Ground state of 4 logarithmic charges on the interval (−1, 3) beside 3 fixed charges

4 classical unit charges move on the interval (−1, 3), with the pair energy −ln|x − x′|. Each also has the energy U(x) = −ln|x + 1| − ln|x| − 2 ln|x − 3|, from a charge 1 fixed at −1, a charge 1 fixed at 0 and a charge 2 fixed at 3. Find the lowest energy E₀, and how many charges lie on each side of 0.

Bounds, including the cost of any other n, are rounded outwards (lower ones down, upper ones up). Gaps come from the printed bounds.

With the order fixed, and the number n of charges left of 0, every term is convex, so the energy lies above its tangent plane and a stationary point is that sector's minimum. Following Stieltjes, let y = Π(x − x_i). The force on x_i from the other mobile charges is y″/(2y′), and must equal U′ = −1/(x + 1) − 1/x − 2/(x − 3). So (x³ − 2x² − 3x)y″ + (8x² − 6x − 6)y′ vanishes at all 4 zeros of y, and is a multiple of y. The leading power fixes the factor as 44x + λ, with λ still free.

Moving 44xy to the left leaves a tridiagonal eigenvalue problem for λ:
1 ↦ −44x
x ↦ −36x² − 6x − 6
x² ↦ −26x³ − 16x² − 18x
x³ ↦ −14x⁴ − 30x³ − 36x²
x⁴ ↦ −48x⁴ − 60x³
The leading minors of λ minus this matrix, by the three-term recursion, are
λ
λ² + 6λ − 264
λ³ + 22λ² − 816λ − 4224
λ⁴ + 52λ³ − 1092λ² − 34320λ + 120384
λ⁵ + 100λ⁴ + 564λ³ − 105216λ² − 841536λ + 9326592

The last has 5 real roots. Each gives a y with a different n, as isolating its zeros in interval arithmetic shows, so every sector is covered. Σx and E use the unrounded zeros.
λ | Σx | zeros | n | E, at least
−77.072 | −2.077 | −0.893, −0.668, −0.385, −0.131 | 4 | 3.1239
−42.701 | 0.379 | −0.856, −0.559, −0.215, 2.009 | 3 | −4.1513
−15.42 | 2.327 | −0.801, −0.394, 1.302, 2.22 | 2 | −7.8261
6.379 | 3.884 | −0.708, 0.714, 1.552, 2.327 | 1 | −8.595765
28.813 | 5.487 | 0.357, 0.995, 1.727, 2.407 | 0 | −6.6181
Each sector attains its E, so −8.595765 ≤ E₀ ≤ −8.595764, with n = 1. Any other n costs at least 0.76 more. For n = 1, y ≈ x⁴ − 3.884x³ + 3.127x² + 1.940x − 1.825.

Cluster bounds, for comparison. Averaging over all subsets of m charges, E is 12/(m(m − 1)) times the mean energy of a subset in the weaker field tU, with t = (m − 1)/3. The same equation gives a subset's minimum. The last column is the gap per pair, relative to the unit coupling.
m | t | best positions | minimum | factor | lower bound | gap
2 | 1/3 | −0.681, 1.983 | −1.94345 | 6 | −11.661 | 51%
3 | 2/3 | −0.701, 1.046, 2.218 | −4.87374 | 2 | −9.748 | 19%